Testing a 2-RDM bound against second-order perturbation theory: 6 electrons in 5 orbitals of the molecule SC1CSC1

The molecule C₃H₆S₂ (SMILES SC1CSC1, with its heavy atoms numbered from the left). Bond lengths in Å: S4–C5 1.83; C2–C5 1.53. We keep 6 electrons in 5 localized RHF/6-31G orbitals, and freeze the other 50. Filled in the mean field: 1 = σ(C2–C5), 2 = σ(S4–C5), 3 = p(S4). Empty: 4 = σ*(S4–C5), 5 = σ*(C2–C5).

H = Σ h_pq E_pq + ½ Σ (pq|rs)(E_pq E_rs − δ_qr E_ps), where E_pq = a_p†a_q + b_p†b_q, and a and b annihilate up and down electrons. Our bounds are for this finite model, defined by these rounded integrals, with h_pq = h_qp, (pq|rs) = (qp|rs) = (rs|pq) and all others zero. Repulsion integrals under 2 were replaced by their mean field. All energies are in millihartree.
h11 = −2676, h22 = −2733, h33 = −2056, h44 = −2038, h55 = −1745, h12 = −189, h13 = 18, h14 = 73, h15 = 168, h23 = 9, h24 = 89, h25 = 55, h35 = −2, h45 = −25
(11|11) = 688, (11|22) = 382, (11|33) = 236, (11|44) = 386, (11|55) = 623, (22|22) = 572, (22|33) = 381, (22|44) = 506, (22|55) = 381, (33|33) = 468, (33|44) = 363, (33|55) = 232, (44|44) = 495, (44|55) = 390, (55|55) = 614
(12|12) = 16, (14|14) = 18, (15|15) = 153, (23|23) = 24, (24|24) = 132, (25|25) = 15, (34|34) = 18, (45|45) = 20
(11|12) = 19, (11|15) = 4, (11|23) = −4, (11|24) = −105, (11|25) = −28, (11|35) = 3, (11|45) = 8, (22|12) = 28, (22|13) = −3, (22|14) = −25, (22|15) = −75, (22|24) = −33, (22|25) = −10, (22|45) = 11, (33|12) = 9, (33|14) = −17, (33|15) = −17, (33|24) = 79, (33|35) = −2, (33|45) = 10, (44|12) = 19, (44|14) = −16, (44|15) = −86, (44|24) = −49, (44|25) = −5, (44|45) = 3, (55|12) = 14, (55|15) = 5, (55|23) = −3, (55|24) = −110, (55|25) = −21, (55|35) = 3, (55|45) = 3
(12|14) = −15, (12|15) = −10, (12|23) = −2, (12|24) = −10, (12|25) = −13, (12|45) = 14, (14|15) = 5, (14|25) = 13, (14|45) = −17, (15|24) = 48, (15|25) = −5, (15|45) = 7, (23|25) = 2, (23|34) = 19, (24|25) = 5, (24|45) = 5, (25|45) = −16

To see why a bound on the energy E of the lowest singlet is loose, we weaken the correlation. Let F = Σ ε_p n_p, where ε is the diagonal of the Fock matrix, and replace H by F + λ(H − F). Does the bound get the energy right to second order in λ, and which conditions make it do so? The variational 2-RDM (two-electron reduced density matrix) lower bound, or bootstrap, is a semidefinite program. Its unknowns are the one- and two-body moments (expectation values), and it minimizes ⟨H⟩ under conditions that the true state meets. The moments that it finds, the minimizer, need not be those of any state. They can be taken real, and averaged over spin rotations. We start with the sum rules ⟨N⟩ = 6, ⟨E_pq N⟩ = 6⟨E_pq⟩ and ⟨S²⟩ = 0, and with ⟨O†O⟩ ≥ 0 for every O that removes two electrons (the P condition), adds two (Q) or moves one (G). At each step we try further conditions, shortlist them by their results, and from that list keep the cheapest that gains at least nine tenths as much as the best, as λ → 0 when we aim at weak coupling and otherwise at λ = 1. But if we aim at weak coupling and some get the second order right, we keep the cheapest of those.

For orbital 1, say, α1 = a1†a1, β1 = b1†b1, α1′ = 1 − α1, n1 = E11, m1 = 2 − n1, S1 is its spin, and z1, s1 and d1 project on zero, single and double occupation. A configuration lists the number of electrons in each orbital. The upper bound comes from a trial state, here the lowest singlet eigenvector, at −9316.958. Its main configurations, with their weights rounded down, are 22200 97.9%, 20220 1.0%, 02202 0.71%, 11211 0.19%, 22020 0.02%. Numbers are computed in floating point unless they are called proved. Proved bounds are rounded outwards. Unproved energies and gains can be off by 1 in their last digit, as we round them so that they add up. Working uses the printed numbers, an expectation value given without working uses the unrounded moments, and a 0 may be a small number rounded.

The ε_p = h_pp + Σ_i [2(pp|ii) − (pi|pi)], summed over filled i, are −768, −675, −378, 304 and 559. The mean-field determinant has ⟨H⟩ = −9286.
Second-order perturbation theory lowers the energy by λ² times the sum over excitations of a squared matrix element divided by the rise in F. That is 132²/1958 ≈ 8.90 for 22→44, 153²/2654 ≈ 8.82 for 11→55, 4(13² − 13·48 + 48²)/2306 ≈ 3.21 for 12→45, 18²/1364 ≈ 0.24 for 33→44, 18²/2144 ≈ 0.15 for 11→44, 15²/2468 ≈ 0.09 for 22→55 and 0.07 for the rest, which add up to 21.48.

At λ = 1, ½ and ¼, the lowest singlet's energy less the determinant's, divided by λ², is −30.958, −25.235 and −23.184. The gaps that P, Q and G leave, divided by λ², are 0.882, 0.660 and 0.580. Their limit as λ → 0 comes from another semidefinite program, for the first- and second-order changes in the moments, and is 0.516. It isn't zero, so P, Q and G get even the second-order energy wrong.

Step 1. We aim at weak coupling, and look at λ = ¼, with the lowest eigenvector there as the trial state. We show a few of the moments, rounded, in units of 10⁻⁶. We mostly pick ones that differ a lot from the trial state's, or that a test below depends on.
moment | meaning | trial state | minimizer
d4 | σ*(S4–C5) doubly occupied | 355 | 376
m1m2 | holes in σ(C2–C5) times holes in σ(S4–C5) | 95 | 329
m1n5 | holes in σ(C2–C5) times electrons in σ*(C2–C5) | 1077 | 1140
n4n5 | electrons in σ*(S4–C5) times electrons in σ*(C2–C5) | 95 | 350
S1·S4 | spin correlation of σ(C2–C5) and σ*(S4–C5) | 19 | 47
E42² | a pair from σ(S4–C5) to σ*(S4–C5) | −36737 | −37686
E51² | a pair from σ(C2–C5) to σ*(C2–C5) | −31302 | −32279
Against the trial state, the minimizer changes the terms of H that move no electrons by +0.037. Among the others, it saves most on moving a pair from σ(C2–C5) to σ*(C2–C5) (−0.037), then a pair from σ(S4–C5) to σ*(S4–C5) (−0.031).
With K = n4 + n5 electrons excited, ⟨K(K − 1)⟩/⟨K⟩ would be 1 for double excitations alone. It is 1.00 in the trial state and 1.38 in the minimizer, whose excitations come in larger bunches.

To leading order, a double excitation's probability is the square of its amplitude, the moment that moves two electrons from given filled to given empty spin orbitals. So the sum of those squares, divided by half the number of excited electrons, should be at most 1 to that order. It is 0.999 in the trial state and 1.027 in the minimizer, which gets more amplitude than it pays for in excited electrons.

To find the numbered tests, we scan thousands of simple inequalities at the minimizer, and pick a few that it breaks, favouring short ones with a large estimated gain.

(1) W = S2·S4 − S1·S4 vanishes unless σ*(S4–C5) has an unpaired electron. If only orbital 2 has one too, W ≥ −¾, and if only 1 has, W ≥ −¼. If both have, W is 0 in the quartet and ±½√3 in the doublets. So, rounding down, W ≥ −⅞ s4.
⟨⅞ s4 + S2·S4 − S1·S4⟩ = ⅞(73) + (−56) − 47 ≈ −39, which is impossible. The trial state gives 2.2.

Erdahl's T2 condition is ⟨O†O + OO†⟩ ≥ 0 for any sum O of products of a creator followed by two annihilators. The three-body terms cancel. T2′ extends T2 by letting each of its two squares add its own single annihilators, on any of the same orbitals, to O.
(2) This tests the amplitude for moving two electrons from σ(S4–C5) and σ*(S4–C5) to σ(C2–C5) and σ*(C2–C5) with the T2′ operators u = E41a5, v = n5a2 and w = m1a2, writing (u,v) for ⟨u†v + vu†⟩.
(u,u) = ⟨n5 + ½ m1n4 − ½ m1n5 − ½ n4n5 − 2 S1·S4⟩ = 608 + ½(352) − ½(1140) − ½(350) − 2(47) = −55, which is already impossible
(v,v) = ⟨n5 + 2 d5⟩ = 608 + 2(266) = 1140
(w,w) = ⟨m1 + 2 z1⟩ = 608 + 2(267) = 1142
(u,v) = ⟨−½ E52E14⟩ = −½(−74) = 37
(u,w) = ⟨½ E52E14⟩ = ½(−74) = −37
(v,w) = ⟨m1n5⟩ = 1140
For O = u − v + w, (O,O) = −55 + 1140 + 1142 − 2(37) + 2(−37) − 2(1140) = −201, which is impossible. The trial state gives 23.

T1 is like T2, but for products of three annihilators. Braces limit O to some orbitals. Three sets in braces give the orbitals for each of O's three factors. Doublet or quartet limits O to that spin. We can ask that a few orbitals have a positive reduced density matrix, with only the electron numbers and spins that the other orbitals can complete. Its higher moments are new unknowns, shared with any other condition on those orbitals.
A condition's cost is its number of Lagrange multipliers: one for an equation or inequality, and r(r + 1)/2 for each spin block with r rows, which makes 1000 for P, Q and G.
Several candidates are chosen in advance, with each factor on all the filled or all the empty orbitals. They include two blocks of T2′ that we already expect, together, to get the second order right. To search for good orbitals for another condition, we estimate the gains of many choices at the λ that we look at, solve with up to three of the most promising, and list the best at that λ. Other candidates may just take the orbitals of a numbered test. In all we solve with 17 conditions, and list 13.
condition | cost | gap/λ² at 1 | at ½ | at ¼ | as λ → 0
(1) alone | 1 | 0.858 | 0.646 | 0.567 | 0.502
quartet T1 | 55 | 0.882 | 0.660 | 0.580 | 0.516
T2 on {1,2,3}†{4,5}{4,5} | 84 | 0.882 | 0.660 | 0.580 | 0.516
T1 on {1,2,3}{1,2,3}{4,5} | 192 | 0.537 | 0.183 | 0.117 | 0.106
T1 on {1,2,4,5} | 220 | 0.189 | 0.064 | 0.051 | 0.060
T2′ on {1,2,3}†{4,5}{4,5} | 259 | 0.440 | 0.173 | 0.094 | 0.046
density matrices of {1,2,4}, {1,2,5} and {1,4,5} | 273 | 0.225 | 0.030 | 0.006 | 0.000
T2 on {4,5}†{1,4}{1,2,5} | 308 | 0.417 | 0.105 | 0.058 | 0.061
T2 on {4,5}†{1,2,3}{4,5} | 378 | 0.355 | 0.102 | 0.067 | 0.061
T2′ on {4,5}†{1,2,3}{1,2,3} | 427 | 0.538 | 0.260 | 0.192 | 0.165
T2′ on {1,4,5}†{1,2}{2,5} | 480 | 0.336 | 0.177 | 0.148 | 0.134
T2′ on {1,2,5}†{1,4,5}{1,4,5} | 675 | 0.151 | 0.039 | 0.017 | 0.007
T2′ on {1,2,3}†{4,5}{4,5} plus T2′ on {4,5}†{1,2,3}{1,2,3} | 686 | 0.383 | 0.133 | 0.058 | 0.000
The cheapest that gets the second order right, to these digits, is the density matrices of {1,2,4}, {1,2,5} and {1,4,5}. We keep the density matrices of {1,2,4}, {1,2,5} and {1,4,5}.

Step 2. We aim at full strength, and look at λ = 1. The unit is now 10⁻⁵.
moment | meaning | trial state | minimizer
d4 | σ*(S4–C5) doubly occupied | 1094 | 1133
m1n4 | holes in σ(C2–C5) times electrons in σ*(S4–C5) | 314 | 417
m1n5 | holes in σ(C2–C5) times electrons in σ*(C2–C5) | 3114 | 3212
n4n5 | electrons in σ*(S4–C5) times electrons in σ*(C2–C5) | 238 | 353
E51² | a pair from σ(C2–C5) to σ*(C2–C5) | −16904 | −17111
Against the trial state, the minimizer changes the terms of H that move no electrons by +0.662. Among the others, it saves most on moving a pair from σ(C2–C5) to σ*(C2–C5) (−0.317), then a pair from σ(S4–C5) to σ*(S4–C5) (−0.300), then two electrons from σ(C2–C5) and σ(S4–C5) to σ*(S4–C5) and σ*(C2–C5) (−0.149).

(3) This tests the amplitude for moving two electrons from σ(C2–C5) and σ*(S4–C5) to σ(S4–C5) and σ*(C2–C5) with the T1 operators u = a1a4b5 and v = a2a5b5.
(u,u) = ⟨α1α4β5 + α1′α4′β5′⟩ = ⟨½ m1 − ¼ m1n4 − ¼ m1n5 + ¼ n4n5 + ⅓ S1·S4 − ⅓ S1·S5 − ⅓ S4·S5⟩ = ½(1731) − ¼(417) − ¼(3212) + ¼(353) + ⅓(38) − ⅓(−93) − ⅓(−76) = 115.5
(v,v) = ⟨α2α5β5 + α2′α5′β5′⟩ = ⟨½ m2 + d5 − ½ m2n5⟩ = ½(2360) + 773 − ½(385) = 1760.5
(u,v) = ⟨a2†a5†a4a1⟩ = ⟨⅙ E21E54 − ⅙ E51E24⟩ = ⅙(−1527) − ⅙(1468) ≈ −499
For O = 7u + 2v, (O,O) = 49(115.5) + 4(1760.5) + 28(−499) = −1270.5, which is impossible. The trial state gives 125.

(4) This tests the amplitude for moving two electrons from σ(C2–C5) and σ*(S4–C5) to σ(S4–C5) and σ*(C2–C5) with the T2 operators u = b4†a1a4 and v = b4†a2a5.
(u,u) = ⟨α1α4β4′ + α1′α4′β4⟩ = ⟨½ n4 − d4 + ⅔ S1·S4⟩ = ½(2440) − 1133 + ⅔(38) ≈ 112
(v,v) = ⟨α2β4′α5 + α2′β4α5′⟩ = ⟨½ n5 + ¼ m2n4 − ¼ m2n5 − ¼ n4n5 + ⅓ S2·S4 + ⅓ S2·S5 + ⅓ S4·S5⟩ = ½(1721) + ¼(4506) − ¼(385) − ¼(353) + ⅓(−92) + ⅓(40) + ⅓(−76) ≈ 1760
(u,v) = ⟨a2†a5†a4a1⟩ = ⟨⅙ E21E54 − ⅙ E51E24⟩ = ⅙(−1527) − ⅙(1468) ≈ −499
For O = 7u + 2v, (O,O) = 49(112) + 4(1760) + 28(−499) = −1444, which is impossible. The trial state gives 168.

We solve with 12 conditions, and list 8.
condition | cost | gap/λ² at 1 | at ½ | at ¼ | as λ → 0
(4) with any coefficients | 3 | 0.153 | 0.029 | 0.006 | 0.000
T1 on {1,2,3}{1,2,3}{4,5} | 192 | 0.193 | 0.030 | 0.006 | 0.000
T2 on {4,5}†{1,2,3}{4,5} | 378 | 0.109 | 0.024 | 0.006 | 0.000
T2′ on {4,5}†{1,2,3}{1,2,3} | 427 | 0.197 | 0.023 | 0.004 | 0.000
density matrix of {1,2,4,5} | 475 | 0.005 | 0.001 | 0.000 | 0.000
all of T1 | 875 | 0.058 | 0.011 | 0.002 | 0.000
T2′ on {2,4,5}†{1,5}{1,2,4,5} | 1110 | 0.056 | 0.011 | 0.002 | 0.000
T2 on {1,2,4,5}†{1,5}{2,4,5} | 1200 | 0.045 | 0.009 | 0.002 | 0.000
We keep the density matrix of {1,2,4,5}.

At λ = 1 the gap is now 0.005, and the error in the second-order energy has gone from 0.516 to 0.000. Leaving out each addition in turn would lose 0.000 and 0.220 at λ = 1. For comparison, P, Q and G would leave 0.095 with all of T1 at a cost of 875, or 0.001 with all of T2′ at a cost of 10455.

For the conditions that we kept, the Lagrange multipliers write H as a constant plus terms with nonnegative expectation values (a sum-of-squares certificate, too long to print). Rounding them and the trial state, checking in exact arithmetic and rounding the result outwards proves −9316.964 ≤ E ≤ −9316.958.
Evaluating the certificate in the trial state shows where the remaining gap is, rounded so as to add up: 0.002 in Q, 0.001 in G, 0.001 in the density matrices of {1,2,4}, {1,2,5} and {1,4,5} and 0.001 in the density matrix of {1,2,4,5}. The other condition has under 0.001.